Anharmonic zero-point energy of SI₂

In dimensionless normal coordinates q ∈ ℝ³, without rotational and Coriolis terms, model SI₂ by H = Σωᵢ(pᵢ² + qᵢ²)/2 + V₃ + V₄ + 0.003Σqᵢ⁶, with pᵢ = −i∂ᵢ. In cm⁻¹, ω₁ = 347 (S–I stretch), ω₂ = 329 (S–I stretch) and ω₃ = 89 (bend), and

V₃ = −35q₁²q₂ − 2.8q₁²q₃ − 6.3q₂³ − 7.3q₂²q₃ − 0.9q₃³,
V₄ = 0.49q₁⁴ + 2.8q₁²q₂² − 0.59q₁²q₃² + 0.056q₂⁴ − 0.14q₂²q₃² + 0.068q₃⁴.

These are the leading terms, rounded, of a fit to B3LYP/def2-TZVPP gradients, and the sextic wall is added by hand. Bound the lowest eigenvalue E. All claims are about this model, not about experiment.

Bounds, including any figure marked "at least", are rounded outwards (lower ones down, upper ones up), and the threshold for t is rounded up. Widths and percentages come from the printed numbers.

The wall is needed. Without it, the potential along q = t(0, 1, 1) is 209t² − 14.5t³ − 0.016t⁴, negative beyond t = 14.2, so a wave packet moved out there has arbitrarily low energy.

The harmonic ground state has energy 382.5, plus ¾(0.49 + 0.056 + 0.068) + ¼(2.8 − 0.59 − 0.14) = 0.978 from V₄ and 0.016875 from the wall. So E ≤ 383.494875. At second order, V₃'s mean slopes lower this by 26.95²/658 + 6.4²/178 = 1.334, and its three-quantum states by 0.352 (0.299 from q₁²q₂). The result, 381.809, is no bound.

For polynomials Wᵢ(q), ‖(∂ᵢ + Wᵢ)ψ‖² ≥ 0 says that pᵢ² ≥ ∂ᵢWᵢ − Wᵢ². So E ≥ L if the potential plus Σωᵢ(∂ᵢWᵢ − Wᵢ²)/2 − L is a sum of squares. A semidefinite program finds W and Gram matrices of sizes 13 and 7, which are then made exact and checked. The slack is the distance from L to the best upper bound, 381.815, relative to the 1.68 by which the harmonic state lies above that.

terms in Wᵢ | coefficients | L | slack | time
linear | 7 | 289.5 | 5490% | 200 ms
linear, and qᵢ², qᵢ³ | 12 | 344.8 | 2200% | 100 ms
any quadratic (without qᵢ³) | 17 | 380.2 | 96% | 90 ms
cubic in qᵢ and one other mode | 30 | 381.66 | 9.2% | 100 ms
any cubic | 33 | 381.67 | 8.6% | 100 ms

Ritz's method gives E ≤ 382.164 with up to 2 quanta (10 states), 381.816 with up to 4 quanta (35 states) and 381.815 with up to 6 quanta (84 states). Up to 14 quanta change none of these digits.

The last certificate's largest terms are

W₁ ≈ q₁ − 0.073q₁q₂ + 0.001q₁q₂² + 0.001q₁³ − 0.001q₁q₃
W₂ ≈ 0.999q₂ − 0.058 − 0.029q₁² − 0.019q₂² − 0.014q₂q₃
W₃ ≈ 0.999q₃ − 0.037 − 0.032q₂² − 0.03q₁² − 0.01q₃²

To first order, −35q₁²q₂ calls for 2·(−35)/1023 = −0.068 as the coefficient of q₁q₂ in W₁; the optimum has −0.073. The dual program is a relaxation: it minimizes the energy over moments of q that obey just these inequalities. The next table gives the fall in L when one Wᵢ alone is kept linear, and uncertified moments for linear W / cubic W / the best Ritz state.

mode | loss | ⟨q⟩ | ⟨q²⟩ | ⟨q⁴⟩
1 (347) | 23 | 0 | 0.652 / 0.503 / 0.503 | 38.00 / 0.61 / 0.76
2 (329) | 20 | 0.038 / 0.082 / 0.082 | 0.682 / 0.510 / 0.509 | 24.48 / 0.69 / 0.78
3 (89) | 0.94 | 0.107 / 0.073 / 0.073 | 1.019 / 0.508 / 0.508 | 42.44 / 0.77 / 0.77

Of the first row's slack, the second row (one-mode terms) removes 60%, and the fourth (those and pairs of modes) 99.83%. For this model of SI₂, 381.67 ≤ E ≤ 381.815, a width of 0.038% of E. The harmonic value 382.5 is too high by at least 0.68, and the second-order one is not excluded. With the wall raised from 0.003, the same methods give [381.768, 381.851] (width 0.083) at 0.009 and [381.878, 381.974] (width 0.096) at 0.03.

Gaps and ratios use the printed bounds unless stated. Intermediate decimals and uncertified values are each rounded from full precision. The final lower bound is the row 'any cubic', and needs its whole certificate, not just the terms printed.